Two qubits with antisymmetric exchange, and one mode with longitudinal coupling

With Pauli matrices X, Y, Z and an untruncated oscillator a, in units of a's quantum,
H = 0.5(Z₁ + Z₂) + X₁Z₂ − Z₁X₂ + a†a + 0.6(Z₁ + Z₂)(a + a†).
Bound the ground energy E from below, by sums of squares and by constraints on the ground state's moments.

Bounds are rounded outwards (lower ones down, upper ones up). Gaps and percentages come from the printed numbers, unless stated otherwise.

H is real. A Ritz state with up to 12 quanta gives E ≤ −2.99148217, which is S ≈ 0.755 below the uncoupled level at −2.236. Dropping the square A†A with A = 0.6(Z₁ + Z₂) + a leaves −0.72 + 0.5(Z₁ + Z₂) + X₁Z₂ − Z₁X₂ − 0.72Z₁Z₂, so E ≥ −3.2342, a gap of 0.32 S.

Any other squares A†A may be dropped too, if what remains acts on the qubits alone. Letting A combine a, a† and qubit operators of the same symmetry gives −3.0038, closing 95% of that gap. Further terms in A, the best pair first, with the runners-up in brackets:
Z₁a and Z₁a†: −2.99206, 99.8% closed (in their place, the pair with Z₂a would reach about −2.99206 and that with Z₁Z₂a −2.99231).

Pruned and rounded, such a certificate is H = R + Σ Qᵢⱼvᵢ†vⱼ, with Q positive semidefinite and given by its lower triangle:
v = (Z₁, Z₂, X₁Z₂, iY₁Z₂, Z₁X₂, iZ₁Y₂, a, a†),
Q = [0.542; 0.3, 0.542; −0.127, −0.056, 0.149; 0.355, 0.17, −0.207, 0.364; 0.056, 0.127, −0.128, 0.153, 0.149; −0.17, −0.355, 0.153, −0.222, −0.207, 0.364; 0.515, 0.515, 0.082, 0.12, −0.082, −0.12, 0.948; 0.085, 0.085, −0.082, 0.12, 0.082, −0.12, 0, 0.052].
Expanding reproduces H's terms with oscillators, here up to adjoints:
Z₁a: 0.515 + 0.085 = 0.6
Z₂a: 0.515 + 0.085 = 0.6
a†a: 0.948 + 0.052 = 1
X₁Z₂a: 0.082 − 0.082 = 0
iY₁Z₂a: −0.12 + 0.12 = 0
Z₁X₂a: −0.082 + 0.082 = 0
iZ₁Y₂a: 0.12 − 0.12 = 0
What remains is R = −2.162 + 0.112(X₁ − X₂) + 0.086(Z₁ + Z₂) + 0.444X₁X₂ + 0.29(X₁Z₂ − Z₁X₂) + 0.256Y₁Y₂ − 0.6Z₁Z₂, whose lowest eigenvalue gives E ≥ −3.019. This short version closes 89% of the first gap.

Allowing every A that is linear in the oscillator is the same as minimizing ⟨H⟩ over moments of degree 2 with all ⟨A†A⟩ ≥ 0, and gives −2.9914920. An eigenstate also has ⟨[H, O]⟩ = 0, which that optimum violates. Of the most violated cases, these four gain most, with shares from unrounded bounds:
[H, Y₁Y₂a] = −0.6i(X₁Y₂ + Y₁X₂) − i(X₁Y₂a + Y₁X₂a) − Y₁Y₂a − 1.2i(X₁Y₂a² + X₁Y₂a†a + Y₁X₂a² + Y₁X₂a†a) has the mean −7.0e-4. Imposed alone, it closes under 1% of what is left.
[H, X₁X₂a] = 0.6i(X₁Y₂ + Y₁X₂) − 2i(Y₁a − Y₂a) − X₁X₂a + i(X₁Y₂a + Y₁X₂a) + 1.2i(X₁Y₂a² + X₁Y₂a†a + Y₁X₂a² + Y₁X₂a†a) has the mean 6.7e-4. Imposed alone, it closes under 1% of what is left.
[H, Z₁Z₂a²] = −1.2(Z₁a + Z₂a) − 2i(Y₁a² − Y₂a²) − 2Z₁Z₂a² has the mean 7.4e-4. Imposed alone, it closes under 1% of what is left.
[H, Z₁X₂a] = −0.6X₂ + 0.6iZ₁Y₂ − Z₁X₂a + iZ₁Y₂a + 1.2i(Z₁Y₂a² + Z₁Y₂a†a) has the mean −2.9e-4. Imposed alone, it closes under 1% of what is left.
A ground state has ⟨O†[H, O]⟩ ≥ 0 as well, since O cannot lower its energy. One case limits the fourth moment:
O = a²: ⟨1.2(Z₁a†²a + Z₂a†²a) + 2a†²a²⟩ ≤ 0.

In the table O runs over the products whose commutator fits the degree, and ⟨Oᵢ†[H, Oⱼ]⟩ is a positive matrix. A row keeps the bound from a subset of its constraints if that came out higher.
constraints | moments | lower bound | gap/S | time
degree 2: squares | 51 | −2.9914920 | 1.3e-5 | 20 ms
and [H, O] | 51 | −2.9914833 | 1.5e-6 | 20 ms
and O†[H, O] | 51 | −2.9914833* | 1.5e-6 | 60 ms
degree 4: squares alone | 125 | −2.9914920 | 1.3e-5 | 40 ms
and O†[H, O] for O = a² | 125 | −2.9914850 | 3.7e-6 | 50 ms
and [H, O] | 125 | −2.99148275 | 7.7e-7 | 60 ms
and O†[H, O] | 125 | −2.99148220* | 4.0e-8 | 0.2 s
*Proved, but the solver was too inaccurate to tell whether these constraints give more.
Squares of degree 4 alone gain nothing, as their quartic terms cannot cancel. The solver's residuals are bounded with the ground state's ‖aᵏψ‖ ≤ 1.2ᵏ, which follows from taking those powers for O. Maximizing ⟨H⟩ under the last row's constraints gives E ≤ −2.9914821 with no trial state.

With ⟨H⟩ held below the Ritz bound, the sixth row encloses these moments of the equal mixture of ground states:
moment | first row's optimum (uncertified) | proved
⟨Z₁⟩ | −0.827 | [−0.8269, −0.8268]
⟨Z₂⟩ | −0.827 | [−0.8269, −0.8268]
⟨X₁Z₂⟩ | −0.537 | [−0.5370, −0.5369]
⟨Z₁X₂⟩ | 0.537 | [0.5369, 0.5370]
⟨Z₁a⟩ | −0.873 | [−0.8730, −0.8729]
⟨Z₂a⟩ | −0.873 | [−0.8730, −0.8729]
⟨a²⟩ | 1.048 | [1.0475, 1.0476]
⟨a†a⟩ | 1.004 | [1.0042, 1.0043]